The Neumann gap of a polyomino of 19 squares

· · A · · · ·
· · B · · · ·
· C D E · F ·
G H I J K L M
· · N · · O ·
P Q R · · · ·
· S · · · · ·

With ∂ψ/∂n = 0 on the boundary of these 19 unit squares, the continuum −∇² has λ₁ = 0. Bound λ₂. Does the Payne–Weinberger bound for convex regions survive?

Bounds are rounded outwards (lower ones down, upper ones up). Widths and ratios come from the printed bounds.

Let m be the mean of ψ on a square. Over adjacent pairs, Σ(m − m′)² ≤ ∫|∇ψ|², and the variance within the squares is at most ∫|∇ψ|²/π². Adding the variances between and within them gives 1/λ₂ ≤ 1/a + 1/π², where a is the gap of the squares' graph Laplacian.

Dropping CH and EJ leaves a tree. Join every pair of squares by its path. By Cauchy–Schwarz, 19/a is at most the largest total length of the paths through one link.

link | smaller side | sizes | each side's summed distances to it | total length
IJ | FJKLMO | 6, 13 | 12, 27 | 6×13 + 13×12 + 6×27 = 396
JK | FKLMO | 5, 14 | 7, 40 | 5×14 + 14×7 + 5×40 = 368
IN | NPQRS | 5, 14 | 9, 31 | 5×14 + 14×9 + 5×31 = 351
KL | FLMO | 4, 15 | 3, 54 | 4×15 + 15×3 + 4×54 = 321
DI | ABCDE | 5, 14 | 5, 35 | 5×14 + 14×5 + 5×35 = 315
NR | PQRS | 4, 15 | 5, 45 | 4×15 + 15×5 + 4×45 = 315
QR | PQS | 3, 16 | 2, 60 | 3×16 + 16×2 + 3×60 = 260
BD | AB | 2, 17 | 1, 51 | 2×17 + 17×1 + 2×51 = 153
HI | GH | 2, 17 | 1, 42 | 2×17 + 17×1 + 2×42 = 135
PQ | P | 1, 18 | 0, 77 | 18 + 77 = 95
QS | S | 1, 18 | 0, 77 | 18 + 77 = 95
FL | F | 1, 18 | 0, 71 | 18 + 71 = 89
LM | M | 1, 18 | 0, 71 | 18 + 71 = 89
LO | O | 1, 18 | 0, 71 | 18 + 71 = 89
AB | A | 1, 18 | 0, 68 | 18 + 68 = 86
GH | G | 1, 18 | 0, 59 | 18 + 59 = 77
CD | C | 1, 18 | 0, 53 | 18 + 53 = 71
DE | E | 1, 18 | 0, 53 | 18 + 53 = 71

So a ≥ 19/396 and λ₂ ≥ 0.0477. The full Laplacian has the diagonal (1, 2, 2, 4, 2, 1, 1, 3, 4, 3, 2, 4, 1, 2, 1, 1, 3, 2, 1). With 0.0822 taken off it, the pivots are 0.918, 0.828, 1.92, 2.19, 1.46, 0.918, 0.918, 1.14, 1.81, 0.968, 0.885, 1.70, 0.329, −1.70, 0.756, 0.918, 1.83, 0.807, 3.3×10⁻⁵. Only N's is negative, so a > 0.0822 and λ₂ ≥ 0.0815. From above, try a bilinear ψ with these corner values:

  ·   ·   0   0   ·   ·   ·   ·
  ·   ·   0   0   ·   ·   ·   ·
  ·   2   1  −1  −2 −19 −18   ·
  3   3   2  −1  −6 −16 −19 −20
  3   3   5   3  −8 −16 −19 −20
 21  20  14  12   · −19 −18   ·
 21  20  18  15   ·   ·   ·   ·
  ·  20  20   ·   ·   ·   ·   ·

Summed from A to S, ∫|∇ψ|² = (0 + 10 + 12 + 40 + 94 + 28 + 0 + 24 + 112 + 426 + 496 + 54 + 6 + 510 + 28 + 6 + 136 + 112 + 16)/6 = 1055/3, ∫ψ² = (0 + 4 + 150 + 22 + 268 + 11674 + 324 + 390 + 238 + 528 + 5008 + 11052 + 13692 + 2856 + 11674 + 15132 + 11728 + 7888 + 13696)/36 = 26581/9 and ∫ψ = 2. Without its mean, ψ gives λ₂ ≤ 0.120. On triangles of diameter h, Crouzeix–Raviart elements with Liu's correction, and conforming linear ones, give these lower and upper bounds:

h | edges | lower | upper | width/upper | time
1 | 132 | 0.091 | 0.121 | 25% | 10 ms
1/2 | 492 | 0.098 | 0.111 | 12% | 30 ms
1/4 | 1896 | 0.1019 | 0.1067 | 4.5% | 60 ms
1/8 | 7440 | 0.1033 | 0.1052 | 1.8% | 0.3 s (also bounding λ₃ to λ₆)

The farthest corners are 7 apart across and 3 in height. For a convex region, Payne and Weinberger would give λ₂ ≥ π²/58 = 0.170. Here that is false: it is 1.62 times the upper bound 0.1052, and the bilinear trial state already refutes it.